Densest packings on the three-layer fcc(111) film that avoid given separations

The infinite three-layer fcc(111) film consists of the integer points (x, y, z) with x − y ≡ z mod 3 and z = 0, 2 (type A) or 1 (type B), with metric R² = x² + xy + y² + 2z². Each site has an occupation n = 0 or 1. Pairs fall into symmetry classes, and no two particles may form a pair of an excluded class.

class | R² | example | pairs per site
1 | 3 | (0,0,0) to (1,1,0), A–A | 2
1′ | 3 | (0,0,0) to (1,0,1), A–B | 2
1″ | 3 | (1,0,1) to (0,2,1), B–B | 1
2 | 6 | (0,0,0) to (0,2,1), A–B | 2
3 | 9 | (0,0,0) to (2,1,1), A–B | 4
3′ | 9 | (0,0,0) to (3,0,0), A–A, Δz = 0 | 2
3″ | 9 | (0,0,0) to (0,1,2), A–A, Δz = ±2 | 1
3‴ | 9 | (−2,0,1) to (1,0,1), B–B | 1

Bound the greatest density θ of this hard-core gas, over all configurations, when the excluded classes are {1, 1′, 1″, 2, 3}, {1, 1′, 1″, 2, 3, 3′}, {1, 1′, 1″, 2, 3, 3′, 3″} or {1, 1′, 1″, 2, 3, 3′, 3″, 3‴}.

An inequality that holds in every state of a small cluster can be averaged over all the cluster's symmetry images. That makes it a linear constraint on θ = ⟨n⟩ in any configuration, periodic or not. Below, a, b, c, … are the values on a cluster's sites, in order, and brackets give the classes of their pairs. In terms of the densities on each type of site, θ = (2θ_A + θ_B)/3.

Excluding {1, 1′, 1″, 2, 3}.
On the pair a (0,0,0), b (1,1,0) [types AA; excluded], ⟨(1−a)(1−b)⟩ = 1 − 2θ_A ≥ 0. Hence θ ≤ 2/3.
On (1,0,1), (0,2,1) [types BB; excluded], ⟨(1−a)(1−b)⟩ = 1 − 2θ_B ≥ 0. With the constraints so far, θ ≤ 1/2.
On the 5-site cluster a (0,0,0), b (1,1,0), c (−1,2,0), d (1,0,1), e (0,2,1) [types AAABB; all pairs excluded], only one particle fits, so 1 − 3θ_A − 2θ_B ≥ 0. With the constraints so far, θ ≤ 2/9.
With particles only where 3x + z ≡ 0, 5 mod 9 (9-site cell), θ = 2/9 is attained.

Excluding {1, 1′, 1″, 2, 3, 3′}.
On a (0,0,0), b (1,1,0), c (−1,2,0), d (0,3,0), e (1,0,1), f (0,2,1) [types AAAABB; all pairs excluded], only one particle fits, so 1 − 4θ_A − 2θ_B ≥ 0. With the constraints so far, θ ≤ 1/6.
With particles only at (0,0,0), (2,0,2), with periods (2,2,0), (−2,4,0) (12-site cell), θ = 1/6 is attained.

Excluding {1, 1′, 1″, 2, 3, 3′, 3″}. The bound θ ≤ 1/6 still holds.
With the same packing, θ = 1/6 is attained.

Excluding {1, 1′, 1″, 2, 3, 3′, 3″, 3‴}. The bound θ ≤ 1/6 still holds.
With the same packing, θ = 1/6 is attained.

excluded classes | sites in the largest cluster that the bound uses | upper bound | packing's density | gap relative to that density
{1, 1′, 1″, 2, 3} | 5 | 2/9 | 2/9 | 0
{1, 1′, 1″, 2, 3, 3′} | 6 | 1/6 | 1/6 | 0
{1, 1′, 1″, 2, 3, 3′, 3″} | 6 | 1/6 | 1/6 | 0
{1, 1′, 1″, 2, 3, 3′, 3″, 3‴} | 6 | 1/6 | 1/6 | 0